O(2) quantum rotors on the square tube

Each site of the infinite square tube (four legs, joined by a ring of rungs at every step) has a unit vector n with 2 components, whose squared angular momentum L² has levels l². A site has 2 leg bonds and 2 rung bonds.
H = ½ Σ L_i² − (3/2) Σ_leg n_i·n_j − (3/2) Σ_rung n_i·n_j.
Bound the ground-state energy per site, e.

Bounds are rounded outwards (lower ones down, upper ones up). Gaps come from the printed bounds.

Write the coupling as −3n·γn, where the matrix γ has 1/4 on leg bonds and 1/4 on rung bonds. Then −1 ≤ γ ≤ 1, and dropping L² gives e ≥ −3. Next give each bond the share |γ_ij| of its ends' kinetic energy. Its ground state is rotation invariant, and there it is |γ_ij| times the pendulum L² − 6 cos θ, with cos θ = n_i·n_j, which is tridiagonal on the zonal harmonics C_l, since cos θ C_l = ½(C_(l+1) + C_|l−1|). Its off-diagonal entries are negative, so putting any positive numbers in place of the C_l bounds it by the least ratio of a row's value to its C_l. Successive ratios C_l/C_(l−1) = 0.721, 0.393, 0.235, 0.174, 1, 1, … give at least −4.34. The shares add up to ½ per site, so e ≥ −2.170.

Completing a square gives L_i² ≥ div F_i − F_i² for any tangent field F_i. For a matrix B = b(γ), let F_i be the part of (Bn)_i tangent to the sphere, and s = n_i·(Bn)_i. Then L_i² ≥ B_ii − s + s² − (Bn)_i², and s² − s ≥ −1/4. What is left of H is a quadratic form in unit vectors, which its extreme eigenvalue bounds, so
e ≥ ½ tr b − 1/8 − ½ max(b² + 6γ),
with the trace taken per site and the maximum over −1 ≤ γ ≤ 1. Closed walks, with steps u = 1/4 and v = 1/4, give tr γ² = 2u² + 2v² = 1/4, tr γ⁴ = 6u⁴ + 24u²v² + 8v⁴ = 19/128 and tr γ⁶ = 20u⁶ + 180u⁴v² + 240u²v⁴ + 32v⁶ = 59/512, while tr γ = tr γ³ = tr γ⁵ = 0.
b = 1.86 − 1.61γ has tr b = 1.86 and b² + 6γ = 3.4596 + 0.0108γ + 2.5921γ² ≤ 6.063, so e ≥ −2.227.
b = 2.41 − 1.51γ − 0.79γ² has tr b = 2.2125 and b² + 6γ = 5.8081 − 1.2782γ − 1.5277γ² + 2.3858γ³ + 0.6241γ⁴ ≤ 6.013, so e ≥ −2.026.
b = 2.45 − 1.23γ − 0.69γ² − 0.47γ³ has tr b = 2.2775 and b² + 6γ = 6.0025 − 0.027γ − 1.8681γ² − 0.6056γ³ + 1.6323γ⁴ + 0.6486γ⁵ + 0.2209γ⁶ ≤ 6.004, so e ≥ −1.989.
The spherical model's b = √(6 − 6γ) has tr b ≥ 2.3388 by Gauss quadrature, so e ≥ −1.956, which is the spin-wave energy less 1/8.

From above, independent rotors with |ψ|² = exp(κ cos θ) have ⟨cos θ⟩ = m(κ) = I₁(κ)/I₀(κ) and energy (1/8)κm − 3m². At κ = 4.9, m = 0.8910 and e ≤ −1.835. If |ψ|² is the distribution of the directions of correlated Gaussian vectors, the bound is only −1.272.

The table collects the lower bounds, by the degree of b. Gaps to −1.835 are relative to the best trial state's zero-point energy, −1.835 + 3 = 1.165.
method | e ≥ | gap | seconds
single bonds | −2.170 | 29% | –
degree 1 | −2.227 | 34% | 0.006
degree 2 | −2.026 | 16% | 0.01
degree 3 | −1.989 | 13% | 0.01
degree 5 | −1.966 | 11% | 0.02
degree 8 | −1.961 | 11% | 0.06
square root | −1.956 | 10% | 0.1
So −1.956 ≤ e ≤ −1.835. Second-order perturbation theory gives −(9/4 + 9/4)/2 ≈ −2.250, below the proved floor. Spin waves give −3 + 1/2 × 2.339 ≈ −1.83.

With N components, the coupling scaled as N(N − 1), and the better lower bound's gap relative to the size of the upper bound:
N | factor | e ≥ (bonds) | e ≥ (square root) | e ≤ | state | gap
3 | 3 | −6.26 | −5.45 | −5.14 | product | 6.0%
5 | 10 | −20.32 | −17.21 | −16.28 | product | 5.7%
9 | 36 | −71.88 | −59.87 | −56.77 | product | 5.5%
16 | 120 | −237.60 | −195.98 | −187.40 | Gaussian | 4.6%
32 | 496 | −976.00 | −800.77 | −783.24 | Gaussian | 2.2%